Stability against breakup of a biexciton with hole masses 3 and 1 and electron mass 5 in a plane

Four point charges move in a continuous plane, with H = Σ pᵢ²/2mᵢ + Σᵢ<ⱼ qᵢqⱼ/rᵢⱼ and ħ = 1. Particles 1 to 4 have charges −1, −1, +1, +1 and masses 5, 5, 3, 1. E is the bottom of the spectrum, at zero total momentum, with identical particles symmetric in space. Labels such as 13 name groups of particles. Is there a bound state, and by how much?

All bounds are rounded outwards (lower ones down, upper ones up), with T and the required −V rounded up. Percentages come from the printed numbers and, except the first trial function's, are rounded down.

By the HVZ theorem the continuum starts at the lowest breakup into two fragments. A trial energy proves binding only against lower bounds on those. A fragment with no attraction counts as 0, and a pair with attraction −g/r and ν = 1/mᵢ + 1/mⱼ has −2g²/ν. Triples are bounded below by a verified local energy (Barta) or by their pairs. Upper bounds come from Gaussians or from their own breakups. Rounded outwards:
13, 23: g = 1, ν = 8/15, energy −3.75
14, 24: g = 1, ν = 1.2, energy [−1.6667, −1.6666]
123: [−4.2859, −4.2489], at least 13% below its pair 13
124: [−1.9795, −1.9627], at least 17% below its pair 14
134, 234: [−3.7592, −3.7500], not shown to be below its pair 13

The breakups, up to symmetry, are:
fragments | their charges | energy
13 + 24 | 0, 0 | [−5.4167, −5.4166]
123 + 4 | −1, +1 | [−4.2859, −4.2489]
134 + 2 | +1, −1 | [−3.7592, −3.7500]
124 + 3 | −1, +1 | [−1.9795, −1.9627]
12 + 34 | −2, +2 | 0
The lowest is 13 + 24.

A first trial function is exp(−Σ aᵢⱼrᵢⱼ²), with a₁₃ = a₂₃ = 2.4, a₁₄ = a₂₄ = 0.46 and the rest zero. Its kinetic energy is Σaν ≈ (2 × 2.4 × 8/15 + 2 × 0.46 × 1.2) ≈ 3.66. Each ⟨1/r⟩ is √(2π/Ω), where Ω is the pair's resistance in a network of conductances aᵢⱼ: Ω₁₂ = 0.6993, Ω₁₃ = Ω₂₃ = 0.3832, Ω₁₄ = Ω₂₄ = 1.262, Ω₃₄ = 1.295. The potential energy is 2.997 − 2 × 4.049 − 2 × 2.231 + 2.203 ≈ −7.36. The total, about −3.70, is 32% short of −5.4167.

Sums of such Gaussians, symmetrized and with every aᵢⱼ locally optimized as a random search adds terms, under a growing cap on their widths, give in ball arithmetic the upper bounds U. Margins are relative, and rounded down.
Gaussians | U | margin below −5.4167 | seconds
1 | −4.49 | −17.2% | 0.04
3 | −5.43 | 0.245% | 0.1
8 | −5.85 | 7.99% | 0.4
20 | −5.9822 | 10.4% | 1.4
60 | −6.0091 | 10.9% | 4.2
200 | −6.0114 | 10.9% | 17

U first passes −5.4167 with three Gaussians. The system is bound, by at least 0.594. A separate splitting of H into triples gives E ≥ −6.960, so the binding energy is at most 1.55.

In the last trial state (⟨1/r⟩ is rounded so as to raise the energy, and ⟨r⟩ is uncertified):
pairs | qᵢqⱼ | ⟨1/r⟩ | ⟨r⟩ | ⟨r⟩ of the pair alone
12 | +1 | 2.5434 | 0.581 | –
13, 23 | −1 | 5.4888 | 0.407 | 0.267
14, 24 | −1 | 2.8559 | 0.673 | 0.600
34 | +1 | 2.1234 | 0.759 | –
Its potential energy is thus V ≤ −12.022, and its kinetic energy is found to be T ≤ 5.0079/m₁ + 5.0079/m₂ + 7.5356/m₃ + 1.4965/m₄. For other masses the same state, best dilated, gives E ≤ −V²/(4T). That proves binding if it's below each breakup whose fragments don't have opposite charges, since a 1/r tail binds any that do. For example:
change | T | E ≤ | those breakups ≥ | verdict
m₁ × 0.8 | 6.2620 | −5.770 | −5.350 (14 + 23) | bound
m₁ × 1.25 | 5.8113 | −6.217 | −5.721 (13 + 24) | bound
m₃ × 0.8 | 6.6395 | −5.441 | −4.910 (13 + 24) | bound
m₃ × 1.25 | 5.5092 | −6.558 | −5.953 (13 + 24) | bound
m₄ × 0.8 | 6.3857 | −5.658 | −5.130 (13 + 24) | bound
m₄ × 1.25 | 5.7123 | −6.325 | −5.750 (13 + 24) | bound
m₁ and m₂ × 0.8 | 6.5124 | −5.548 | −5.029 (13 + 24) | bound
m₁ and m₂ × 1.25 | 5.6109 | −6.439 | −5.779 (13 + 24) | bound
At the original masses it's enough that −V ≥ 11.413 > √(4 × 6.0116 × 5.4167). The repulsions add up to at most 4.667 and can only raise thresholds, so they could all be 13% stronger.